Testing the harmonic approximation for a soft Coulomb potential in two dimensions

(a) A particle in two dimensions has H = −∇² + V with V = −10/√(1 + r²) (ħ²/2m = 1). E₀ is its lowest energy. Let C be the estimate of E₀ from the harmonic approximation at the minimum of V. Prove or refute the claim E₀ ≥ C.
(b) E₀ is its lowest energy with angular momentum ℓ = 1. The rest is as in (a).
(c) E₀ is its lowest energy with angular momentum ℓ = 2. The rest is as in (a).

Bounds are rounded outwards (lower ones down, upper ones up), and in the proof C is rounded towards E₀. Gaps and percentages come from the rounded numbers as printed.

(a) The ground state has no node, so work among radial states. Here ∇²ψ = ψ″ + ψ′/r, with weight r. Put y = 1/√(1 + r²) ∈ (0, 1], so that y′ = −ry³, r² = 1/y² − 1 and V = −10y.

V is least at r = 0, where V ≈ −10 + 5r², a 2-dimensional oscillator. So C = −10 + 2√5 > −5.528.

Take ψ = φ = y³, so that ψ′/φ = −3ry². Averaging over the normalized φ², ⟨yⁿ⁺²⟩/⟨yⁿ⟩ = (n + 4)/(n + 6) and ⟨y⟩ = 4/5 (a ratio of beta functions), so ⟨y⟩ = 4/5, ⟨y²⟩ = 2/3 and ⟨y⁴⟩ = 1/2. Then
  kinetic = ⟨9y² − 9y⁴⟩ = 6 − 9/2 = 3/2
  potential = ⟨−10y⟩ = −8
and E₀ ≤ 3/2 − 8 = −13/2 = −6.5. That is less than C, so the claim is false.

A valid lower bound. For real W(r), integrating ‖ψ′ + Wψ‖² by parts gives H = A†A + U, with A = d/dr + W and U = V + div W − W², where div W = W′ + W/r. As A†A ≥ 0, E₀ ≥ inf U, and a number lies under U if the difference can be written with no negative term. With W = r(ay + by²), U = −a² + (−2ab + a − 10)y + (a² − b²)y² + (2ab + a)y³ + (b² + 2b)y⁴, and inf U is largest near a = 2.31 and b = −0.639. For W = r(7y/3 − 2y²/3),
  div W = 7y/3 + 7y³/3 − 4y⁴/3 and W² = 49/9 − 28y/9 − 5y² + 28y³/9 − 4y⁴/9
  U = −49/9 − 41y/9 + 5y² − 7y³/9 − 8y⁴/9
  U + 20/3 = 11/9 − 41y/9 + 5y² − 7y³/9 − 8y⁴/9 = (1 − y)[(y − 2/3)²(68/27 + 8y/9) + (1/3)(y − 5/9)²] ≥ 0
so E₀ ≥ −20/3 > −6.667.

So −6.667 ≤ E₀ ≤ −6.500, a gap of 5.0% of the zero-point energy (3.35). Numerically (uncertified) E₀ ≈ −6.6508. On the same scale the lower bound misses it by 0.48%, and the upper by 4.5%. C ≈ −5.5279 lies above the numerical E₀ by 34% of that scale.

(b) Writing ψ = re^(iθ)f(r) makes f a radial function in 4 dimensions, with ∇²f = f″ + 3f′/r and weight r³.

V is least at r = 0, where V ≈ −10 + 5r², a 4-dimensional oscillator. So C = −10 + 4√5 > −1.06.

Take f = φ = y⁴, so that f′/φ = −4ry². Averaging over the normalized φ², ⟨yⁿ⁺²⟩/⟨yⁿ⟩ = (n + 4)/(n + 8) and ⟨y⟩ = 24/35 (a ratio of beta functions), so ⟨y⟩ = 24/35, ⟨y²⟩ = 1/2 and ⟨y⁴⟩ = 3/10. Then
  kinetic = ⟨16y² − 16y⁴⟩ = 8 − 24/5 = 16/5
  potential = ⟨−10y⟩ = −48/7
and E₀ ≤ 16/5 − 48/7 = −128/35 < −3.65. That is less than C, so the claim is false.

A valid lower bound. For real W(r), integrating ‖f′ + Wf‖² by parts gives H = A†A + U, with A = d/dr + W and U = V + div W − W², where div W = W′ + 3W/r. With W = r(ay + by²), U = −a² + (−2ab + 3a − 10)y + (a² − b² + 2b)y² + (2ab + a)y³ + (b² + 2b)y⁴, and inf U is largest near a = 1.94 and b = −0.519. For W = r(77y/40 − y²/2),
  div W = 231y/40 − y² + 77y³/40 − y⁴ and W² = 5929/1600 − 77y/40 − 5529y²/1600 + 77y³/40 − y⁴/4
  U = −5929/1600 − 23y/10 + 3929y²/1600 − 3y⁴/4
  U + 43/10 = 951/1600 − 23y/10 + 3929y²/1600 − 3y⁴/4 = (1 − y)[(y − 3/5)²(33/20 + 3y/4) + 3/8000 + 7y/1600] ≥ 0
so E₀ ≥ −43/10 = −4.3.

So −4.30 ≤ E₀ ≤ −3.65, a gap of 15% of the binding energy. Numerically (uncertified) E₀ ≈ −4.281. On the same scale the lower bound misses it by 0.44%, and the upper by 15%. C ≈ −1.056 lies above the numerical E₀ by 75% of that scale.

(c) Writing ψ = r²e^(2iθ)f(r) makes f a radial function in 6 dimensions, with ∇²f = f″ + 5f′/r and weight r⁵.

V is least at r = 0, where V ≈ −10 + 5r², a 6-dimensional oscillator. So C = −10 + 6√5 > 3.41.

Take f = φ = y⁴, so that f′/φ = −4ry². Averaging over the normalized φ², ⟨yⁿ⁺²⟩/⟨yⁿ⟩ = (n + 2)/(n + 8) and ⟨y⟩ = 16/35 (a ratio of beta functions), so ⟨y⟩ = 16/35, ⟨y²⟩ = 1/4 and ⟨y⁴⟩ = 1/10. Then
  kinetic = ⟨16y² − 16y⁴⟩ = 4 − 8/5 = 12/5
  potential = ⟨−10y⟩ = −32/7
and E₀ ≤ 12/5 − 32/7 = −76/35 < −2.17. That is less than C, so the claim is false.

A valid lower bound. For real W(r), integrating ‖f′ + Wf‖² by parts gives H = A†A + U, with A = d/dr + W and U = V + div W − W², where div W = W′ + 5W/r. With W = ary, U = −a² + (5a − 10)y + a²y² + ay³, and inf U is largest near a = 1.45. For W = 3ry/2,
  div W = 15y/2 + 3y³/2 and W² = 9/4 − 9y²/4
  U = −9/4 − 5y/2 + 9y²/4 + 3y³/2
  U + 14/5 = 11/20 − 5y/2 + 9y²/4 + 3y³/2 = (y − 1/3)²(7/16 + 3y/2) + (45/16)(y − 19/45)² ≥ 0
so E₀ ≥ −14/5 = −2.8.

So −2.80 ≤ E₀ ≤ −2.17, a gap of 23% of the binding energy. Numerically (uncertified) E₀ ≈ −2.712. On the same scale the lower bound misses it by 3.2%, and the upper by 20%. C ≈ 3.416 lies above the numerical E₀ by 226% of that scale.